Cutting planes from counting electrons and coupling spins: 5 electrons in 6 orbitals of LiGa⁻ at 2.75 Å

LiGa⁻, with its nuclei 2.75 Å apart along z. We keep 5 electrons in 6 localized ROHF/def2-SVP orbitals of the doublet, and freeze the other 30. Filled in the mean field: 1 = σ(Li–Ga), 2 = σ′(Li–Ga). Half filled: 3 = px(Ga). Empty: 4 = σ*′(Li–Ga), 5 = py(Ga), 6 = σ*(Li–Ga).

H = Σ h_pq E_pq + ½ Σ (pq|rs)(E_pq E_rs − δ_qr E_ps), where E_pq = a_p†a_q + b_p†b_q, and a and b annihilate up and down electrons. Our bounds are for this finite model, defined by these rounded integrals, with h_pq = h_qp, (pq|rs) = (qp|rs) = (rs|pq) and all others zero. Repulsion integrals under 2 were replaced by their mean field. All energies are in millihartree.
h11 = −1271, h22 = −757, h33 = −912, h44 = −821, h55 = −953, h66 = −612, h12 = 20, h14 = 86, h16 = 96, h24 = 178, h26 = −74, h46 = −54
(11|11) = 349, (11|22) = 203, (11|33) = 287, (11|44) = 267, (11|55) = 321, (11|66) = 228, (22|22) = 188, (22|33) = 182, (22|44) = 197, (22|55) = 187, (22|66) = 201, (33|33) = 271, (33|44) = 222, (33|55) = 261, (33|66) = 201, (44|44) = 240, (44|55) = 240, (44|66) = 217, (55|55) = 327, (55|66) = 208, (66|66) = 235
(12|12) = 29, (13|13) = 56, (14|14) = 49, (15|15) = 68, (16|16) = 24, (23|23) = 10, (24|24) = 51, (25|25) = 7, (26|26) = 22, (34|34) = 11, (35|35) = 16, (36|36) = 9, (45|45) = 13, (46|46) = 30, (56|56) = 8
(11|12) = −18, (11|14) = −26, (11|16) = −49, (11|24) = −76, (11|26) = 23, (11|46) = 48, (22|12) = 8, (22|14) = −12, (22|16) = −5, (22|24) = −7, (22|26) = 13, (33|12) = −11, (33|14) = −19, (33|16) = −28, (33|24) = −52, (33|26) = 22, (33|46) = 33, (44|12) = −4, (44|14) = −19, (44|16) = −26, (44|24) = −40, (44|26) = 8, (44|46) = 21, (55|12) = −21, (55|14) = −18, (55|16) = −41, (55|24) = −66, (55|26) = 20, (55|46) = 42, (66|12) = 19, (66|14) = −33, (66|16) = −14, (66|24) = −5, (66|26) = 14
(12|14) = −30, (12|16) = 5, (12|24) = 19, (12|26) = 8, (12|46) = −7, (13|34) = −3, (14|16) = 13, (14|24) = −4, (14|26) = −10, (14|46) = −8, (15|25) = −10, (15|45) = −5, (15|56) = −11, (16|24) = 14, (16|26) = 3, (16|46) = −14, (23|34) = −6, (23|36) = 4, (24|26) = −9, (24|46) = −32, (25|45) = −7, (26|46) = 9, (34|36) = 3, (45|56) = 4

How far can a lower bound on the energy E of the lowest doublet be raised by linear inequalities that can be derived by hand, with no new matrix conditions? The variational 2-RDM (two-electron reduced density matrix) lower bound, or bootstrap, is a semidefinite program. Its unknowns are the one- and two-body moments (expectation values), and it minimizes ⟨H⟩ under conditions that the true state meets. The moments that it finds, the minimizer, need not be those of any state. They can be taken real, and averaged over spin rotations and the changes of orbitals' signs that leave H unchanged. For an open shell, averaging over rotations makes the program smaller but the bound weaker. We start with the sum rules ⟨N⟩ = 5, ⟨E_pq N⟩ = 5⟨E_pq⟩ and ⟨S²⟩ = ¾, and with ⟨O†O⟩ ≥ 0 for every O that removes two electrons (the P condition), adds two (Q) or moves one (G). At each step we try several further conditions, and keep the cheapest that gains at least half as much as the best.

For orbital 1, say, n1 = E11, m1 = 2 − n1, q1 = n1 − 1, S1 is its spin, and z1, s1 and d1 project on zero, single and double occupation. A configuration lists the number of electrons in each orbital. The upper bound comes from a trial state, here the lowest doublet eigenvector, at −2838.380. Its main configurations, with their weights rounded down, are 221000 85.3%, 201200 6.6%, 211100 3.2%, 201101 1.5%, 021020 1.0%, 211001 0.76%. Numbers are computed in floating point unless they are called proved. Proved bounds are rounded outwards. Unproved energies and gains can be off by 1 in their last digit, as we round them so that they add up. Working uses the printed numbers, an expectation value given without working uses the unrounded moments, and a 0 may be a small number rounded.

Step 1. P, Q and G give −2845.351, which leaves a gap of 6.971. We show a few of the moments, rounded, in units of 10⁻⁴. We mostly pick ones that differ a lot from the trial state's, or that a test below depends on.
moment | meaning | trial state | minimizer
z1 | σ(Li–Ga) empty | 163 | 291
m1m2 | holes in σ(Li–Ga) times holes in σ′(Li–Ga) | 123 | 848
S1·S3 | spin correlation of σ(Li–Ga) and px(Ga) | 6 | 143
S1·S5 | spin correlation of σ(Li–Ga) and py(Ga) | 0 | 21
S3·S5 | spin correlation of px(Ga) and py(Ga) | 0 | 122
E51² | a pair from σ(Li–Ga) to py(Ga) | −2226 | −2841
E41E62 | electrons from σ(Li–Ga) to σ*′(Li–Ga) and from σ′(Li–Ga) to σ*(Li–Ga) | 883 | 1506
Against the trial state, the minimizer changes the terms of H that move no electrons by +9.33. Among the others, it saves most on moving a pair from σ(Li–Ga) to py(Ga) (−4.18), then two electrons from σ(Li–Ga) and σ′(Li–Ga) to σ*′(Li–Ga) and σ*(Li–Ga) (−2.95), then an electron from σ′(Li–Ga) to σ*′(Li–Ga) (−2.54).

To find the numbered tests, we scan thousands of simple inequalities at the minimizer, and pick a few that it breaks, favouring short ones with a large estimated gain.

(1) The spin of px(Ga) can couple to σ(Li–Ga) only while that holds one electron, and S1·S3 is −¾ in a singlet and ¼ in a triplet. So S1·S3 ≤ ¼ s1.
⟨¼ s1 − S1·S3⟩ = ¼(31) − 143 ≈ −135, which is impossible. The trial state gives 10.1.

(2) While σ(Li–Ga) holds one electron, the other orbitals have spin 0 or 1, to make ½ in all. Then S1·S = ½(S² + S1² − (S − S1)²) is ¾ or −¼. So S1·S ≤ ¾ s1.
⟨S1·S⟩ = ⟨¾ s1 + S1·S2 + S1·S3 + S1·S4 + S1·S5 + S1·S6⟩ = ¾(31) + 7 + 143 + (−2) + 21 + (−16) ≈ 176
⟨¾ s1 − S1·S⟩ = ¾(31) − 176 ≈ −153, which is impossible. The trial state gives 38. Mixing in 153/191 ≈ 80% of the trial state would repair it, so alone it can close at most that much of the gap.

(3) Let T = S1 + S5, the spin of σ(Li–Ga) and py(Ga), and R = S − T. They must couple to spin ½, so T·S = ½(S² + T² − R²) is 0 if T² = 0, and otherwise has these ranges: T² = ¾, −¼ to ¾; T² = 2, −½ to 1. So T² − T·S ≥ 0.
⟨T·R⟩ = ⟨S1·S2 + S1·S3 + S1·S4 + S1·S6 + S2·S5 + S3·S5 + S4·S5 + S5·S6⟩ = 7 + 143 + (−2) + (−16) + 7 + 122 + 32 + (−9) = 284
With T·S = T² + T·R, ⟨T² − T·S⟩ = ⟨−T·R⟩ = −284, which is impossible. The trial state gives 38.

A triangle inequality says that the probabilities of an occupation pattern on three spin orbitals and of its opposite have a nonnegative sum.
A condition's cost is its number of Lagrange multipliers: one for an equation or inequality, and r(r + 1)/2 for each spin block with r rows, which makes 2034 for P, Q and G. Its gain is the rise in the bound when we add it and solve again.
condition | cost | gain
(1) alone | 1 | 1.096
(2) alone | 1 | 0.855
(3) alone | 1 | 0.333
(2) for every choice of orbitals | 6 | 0.915
(3) for every choice of orbitals | 15 | 0.333
(1) for every choice of orbitals | 30 | 1.340
all triangle inequalities | 440 | 0.963
We keep (1) alone, and the gap falls to 5.875.

Step 2.
moment | meaning | trial state | minimizer
q3 | excess electrons in px(Ga) | 0 | −207
s3 | px(Ga) singly occupied | 10000 | 9780
z1 | σ(Li–Ga) empty | 163 | 247
m1m2 | holes in σ(Li–Ga) times holes in σ′(Li–Ga) | 123 | 677
E41E62 | electrons from σ(Li–Ga) to σ*′(Li–Ga) and from σ′(Li–Ga) to σ*(Li–Ga) | 883 | 1545

(4) An odd number of electrons in σ(Li–Ga), σ′(Li–Ga) and py(Ga) leaves a net spin. With Y = m1 − m2 − n5 + 1 and T = S1 − S2 − S5, Y + 2Tz is odd, so its square is at least 1, and averaging over rotations gives 3Y² + 4T² ≥ 3.
⟨Y²⟩ = ⟨1 + 3 m1 − m2 − n5 + 2 z1 + 2 z2 + 2 d5 − 2 m1m2 − 2 m1n5 + 2 m2n5⟩ = 10000 + 3(532) − 2391 − 539 + 2(247) + 2(971) + 2(195) − 2(677) − 2(897) + 2(266) = 8876
⟨T²⟩ = ⟨¾ s1 + ¾ s2 + ¾ s5 − 2 S1·S2 − 2 S1·S5 + 2 S2·S5⟩ = ¾(38) + ¾(449) + ¾(149) − 2(16) − 2(33) + 2(−19) = 341
⟨3Y² + 4T² − 3⟩ = 3(8876) + 4(341) − 30000 = −2008, which is impossible. The trial state gives 1337. So alone it can close at most 2008/3345 ≈ 60% of the gap.

(5) The spin of py(Ga) can couple to σ(Li–Ga) only while that holds one electron. So S1·S5 ≤ ¼ s1.
⟨¼ s1 − S1·S5⟩ = ¼(38) − 33 = −23.5, which is impossible. The trial state gives 15.6. So alone it can close at most 23.5/39.1 ≈ 60% of the gap.

condition | cost | gain
(4) alone | 1 | 0.120
(5) alone | 1 | 0.134
(4) and (5) | 2 | 0.204
(2) for every choice of orbitals | 6 | 0.089
(5) for every choice of orbitals | 30 | 0.244
(4) for every choice of orbitals | 120 | 0.125
all triangle inequalities | 440 | 0.150
The last addition has cut the gain of (2) for every choice of orbitals from 0.915 to 0.089. We keep (5) alone, and the gap falls to 5.741.

Step 3.
moment | meaning | trial state | minimizer
s3 | px(Ga) singly occupied | 10000 | 9846
m1m2 | holes in σ(Li–Ga) times holes in σ′(Li–Ga) | 123 | 646
m1n4 | holes in σ(Li–Ga) times electrons in σ*′(Li–Ga) | 225 | 658
S3·S5 | spin correlation of px(Ga) and py(Ga) | 0 | 67
E61E42 | electrons from σ(Li–Ga) to σ*(Li–Ga) and from σ′(Li–Ga) to σ*′(Li–Ga) | −873 | −1531

(6) The spin of px(Ga) can couple to py(Ga) only while that holds one electron. So S3·S5 ≤ ¼ s5.
⟨¼ s5 − S3·S5⟩ = ¼(56) − 67 = −53, which is impossible. The trial state gives 0.

(7) An odd number of electrons in σ(Li–Ga), σ*′(Li–Ga) and py(Ga) leaves a net spin. With Y = m1 − n4 − n5 + 1 and T = S1 + S4 − S5, Y + 2Tz is odd, so 3Y² + 4T² ≥ 3.
⟨Y²⟩ = ⟨1 + 3 m1 − n4 − n5 + 2 z1 + 2 d4 + 2 d5 − 2 m1n4 − 2 m1n5 + 2 n4n5⟩ = 10000 + 3(521) − 2166 − 447 + 2(240) + 2(904) + 2(196) − 2(658) − 2(820) + 2(256) = 9186
⟨T²⟩ = ⟨¾ s1 + ¾ s4 + ¾ s5 + 2 S1·S4 − 2 S1·S5 − 2 S4·S5⟩ = ¾(41) + ¾(358) + ¾(56) + 2(−7) − 2(10) − 2(29) ≈ 249
⟨3Y² + 4T² − 3⟩ = 3(9186) + 4(249) − 30000 = −1446, which is impossible. The trial state gives 257. So alone it can close at most 1446/1703 ≈ 85% of the gap.

condition | cost | gain
(6) alone | 1 | 0.105
(7) alone | 1 | 0.094
(6) for every choice of orbitals | 30 | 0.110
(7) for every choice of orbitals | 60 | 0.095
(4) for every choice of orbitals | 120 | 0.073
all triangle inequalities | 440 | 0.113
We keep (6) alone, and the gap falls to 5.636.

Step 4.
moment | meaning | trial state | minimizer
q3 | excess electrons in px(Ga) | 0 | −248
s3 | px(Ga) singly occupied | 10000 | 9737
m1n4 | holes in σ(Li–Ga) times electrons in σ*′(Li–Ga) | 225 | 681
m1n5 | holes in σ(Li–Ga) times electrons in py(Ga) | 534 | 811
E41E62 | electrons from σ(Li–Ga) to σ*′(Li–Ga) and from σ′(Li–Ga) to σ*(Li–Ga) | 883 | 1573
Against the trial state, the minimizer changes the terms of H that move no electrons by +7.96. Among the others, it saves most on moving two electrons from σ(Li–Ga) and σ′(Li–Ga) to σ*′(Li–Ga) and σ*(Li–Ga) (−3.29), then a pair from σ(Li–Ga) to py(Ga) (−2.36), then a pair from σ′(Li–Ga) to σ*′(Li–Ga) (−1.64).

(8) An odd number of electrons in σ(Li–Ga), σ*′(Li–Ga), py(Ga) and σ*(Li–Ga) leaves a net spin. With Y = m1 − n4 − n5 − n6 + 1 and T = S1 + S4 − S5 + S6, Y + 2Tz is odd, so 3Y² + 4T² ≥ 3.
⟨Y²⟩ = ⟨1 + 3 m1 − n4 − n5 − n6 + 2 z1 + 2 d4 + 2 d5 + 2 d6 − 2 m1n4 − 2 m1n5 − 2 m1n6 + 2 n4n5 + 2 n4n6 + 2 n5n6⟩ = 10000 + 3(507) − 2162 − 514 − 449 + 2(234) + 2(903) + 2(187) + 2(64) − 2(681) − 2(811) − 2(306) + 2(303) + 2(323) + 2(156) = 9140
⟨T²⟩ = ⟨¾ s1 + ¾ s4 + ¾ s5 + ¾ s6 + 2 S1·S4 − 2 S1·S5 + 2 S1·S6 − 2 S4·S5 + 2 S4·S6 − 2 S5·S6⟩ = ¾(40) + ¾(356) + ¾(140) + ¾(322) + 2(−13) − 2(10) + 2(−15) − 2(39) + 2(−126) − 2(−10) = 257.5
⟨3Y² + 4T² − 3⟩ = 3(9140) + 4(257.5) − 30000 = −1550, which is impossible. The trial state gives 36.

condition | cost | gain
(8) alone | 1 | 0.100
(7) for every choice of orbitals | 60 | 0.102
all triangle inequalities | 440 | 0.113
We keep (8) alone, and the gap falls to 5.536.

One more scan finds no promising inequality that differs much from the earlier tests, so we stop.

Erdahl's T1 condition is ⟨O†O + OO†⟩ ≥ 0 for any sum O of products of three annihilators. The three-body terms cancel. T2 is like T1, but for products of a creator followed by two annihilators. T2′ extends T2 by letting each of its two squares add its own single annihilators, on any of the same orbitals, to O.
These four additions cost 4, and close 21% of the gap. Leaving out each addition in turn would lose 1.001, 0.183, 0.108 and 0.100. For comparison, P, Q and G would leave 2.523 with all of T1 at a cost of 2695, or 0.168 with all of T2′ at a cost of 30201. On top of all of T2′, our inequalities would add next to nothing.

For the member of the multiplet with Sz = S, which S₊ annihilates, instead of the average over rotations, P, Q and G alone would cost 5772 and leave an energy gap of 3.407.

For the conditions that we kept, the Lagrange multipliers write H as a constant plus terms with nonnegative expectation values (a sum-of-squares certificate, too long to print). Rounding them and the trial state, checking in exact arithmetic and rounding the result outwards proves −2843.917 ≤ E ≤ −2838.380.
Evaluating the certificate in the trial state shows where the remaining gap is, rounded so as to add up: 0.947 in P, 0.849 in Q, 3.457 in G, 0.112 in (1), 0.168 in (5) and 0.003 in (8). The other condition has under 0.001.